Bounds on the charge gap of a C₁₁H₁₁ radical with one pentagon in the Hubbard model

The molecule is C₁₁H₁₁, with the SMILES [CH2]C(=C)C=C1C=CC(=C)C1=C. Its 11 carbons, numbered in that order, have one π orbital each, and the 11 bonds are 1–2–3, 4–5–6–7–8–9, 10–11, 2–4, 5–10 and 8–10. The Hamiltonian is H = −t Σ hᵢⱼ + U Σ nᵢ↑nᵢ↓, where hᵢⱼ = Σσ (c†ᵢσ cⱼσ + h.c.) hops along a bond. Here t = 1 and U = 8, so energies are in units of t.

E(N) is the lowest energy of this finite lattice model with N π electrons and any spin. We bound Δ = E(12) + E(10) − 2E(11), the model's ionization energy less its electron affinity.

Bounds are rounded outwards (lower ones down, upper ones up). Differences and percentages come from the printed numbers.

The Hückel levels are −2.3288, −1.7787, −1.1130, −1, −0.3190, 0, 0.3849, 0.5584, 1.5604, 1.8880 and 2.1478, so 11 free electrons leave an open shell, with one in the orbital at 0. Atom by atom, the frontier orbital is (0.71, 0, −0.71, 0, 0, 0, 0, 0, 0, 0, 0) at 0.

energy | N = 10 | N = 11 | N = 12 | second difference
free electrons | −13.0790 | −13.0790 | −13.0790 | 0.0000
least interaction energy | 0 | 0 | 8 | 8
best determinant found (upper bounds) | −3.726 | −2.471 | 4.245 | 5.461
Lanczos vector (upper bounds) | −5.119 | −3.448 | 2.840 | 4.617

The Lanczos vectors have spins 1, 1/2 and 1. To prove Δ > 0, lower bounds on E(10) and E(12) must add up to more than 2×(−3.448) = −6.896. For each N we minimize ⟨H⟩ over moments for which ⟨A†B⟩ is a positive semidefinite matrix and ⟨A†(Σnᵢ − N)⟩ = 0, averaging over the symmetry (1↔3), and verify the dual solution in interval arithmetic. For N = 11 every multiplet has a member with total Sᶻ = ½, so that is fixed too. Rung 0 draws A and B from 1, cᵢσ, nᵢ, nᵢ↑nᵢ↓, cᵢ↑cᵢ↓ and the spins Sᵢ, and each later rung adds a family, all together with adjoints, spin-rotated images and i ↔ j.

rung | added | most moments | seconds | E(10) ≥ | E(11) ≥ | E(12) ≥ | Δ ≥ | Δ ≤
0 | – | 625 | 1.0 | −13.073 | −13.072 | −5.074 | −11.251 | 23.865
1 | nᵢ↓cᵢ↑ on the 11 atoms | 899 | 1.6 | −6.866 | −4.551 | 1.098 | 1.128 | 6.823
2 | Sᶻᵢcⱼ↑ + S⁻ᵢcⱼ↓ on the 11 bonds | 1927 | 9.7 | −5.987 | −3.867 | 1.990 | 2.899 | 5.455
3 | Sᶻᵢcₖ↑ + S⁻ᵢcₖ↓ on the 15 pairs i, k two bonds apart | 4404 | 58 | −5.743 | −3.619 | 2.239 | 3.392 | 4.959

Rung 1 is the first to prove Δ > 0. By the last, 11 electrons are favoured over both 10 and 12 for every chemical potential between −3.448 + 5.743 = 2.295 and 2.239 + 3.448 = 5.687. Rung 2 shows that the determinants' 5.461 is too high. The last brackets on the three energies are 0.624, 0.171 and 0.601 wide, which makes that on Δ 1.567 wide, or 34% of the trial states' |Δ|.

Rung 2 gives these bounds when it is told less about the sector.

rung 2 with | E(10) ≥ | E(11) ≥ | E(12) ≥ | Δ ≥ | Δ ≤
no condition on Sᶻ | −5.987 | −3.913 | 1.990 | 2.899 | 5.547
only ⟨Σnᵢ⟩ = N | −5.987 | −3.913 | 1.990 | 2.899 | 5.547

These are some of the last rung's uncertified moments, with the symmetry-averaged trial states' in brackets.

moment | N = 10 | N = 11 | N = 12
⟨n₁⟩ | 0.952 (0.981) | 1.000 (1.000) | 1.041 (1.016)
⟨n₂⟩ | 0.899 (0.941) | 1.000 (1.000) | 1.088 (1.051)
⟨n₄⟩ | 0.885 (0.883) | 1.000 (1.000) | 1.105 (1.100)
⟨n₅⟩ | 0.853 (0.810) | 1.000 (1.000) | 1.155 (1.215)
⟨n₆⟩ | 0.904 (0.884) | 1.000 (1.000) | 1.107 (1.138)
⟨n₇⟩ | 0.908 (0.898) | 1.000 (1.000) | 1.107 (1.130)
⟨n₈⟩ | 0.880 (0.886) | 1.000 (1.000) | 1.128 (1.115)
Σ⟨nᵢ↑nᵢ↓⟩ | 0.295 (0.314) | 0.402 (0.386) | 1.300 (1.315)

For other values of U rung 2 gives:

U | E(10) | E(11) | E(12) | Δ ≥ | trial Δ | Δ ≤
1 | [−11.068, −10.934] | [−10.767, −10.684] | [−10.041, −9.939] | 0.259 | 0.495 | 0.661
2 | [−9.665, −9.310] | [−8.959, −8.736] | [−7.655, −7.297] | 0.152 | 0.865 | 1.311
4 | [−7.815, −7.176] | [−6.437, −6.016] | [−3.840, −3.206] | 0.377 | 1.650 | 2.492
16 | [−4.666, −3.763] | [−2.048, −1.796] | [11.328, 12.207] | 10.254 | 12.036 | 12.540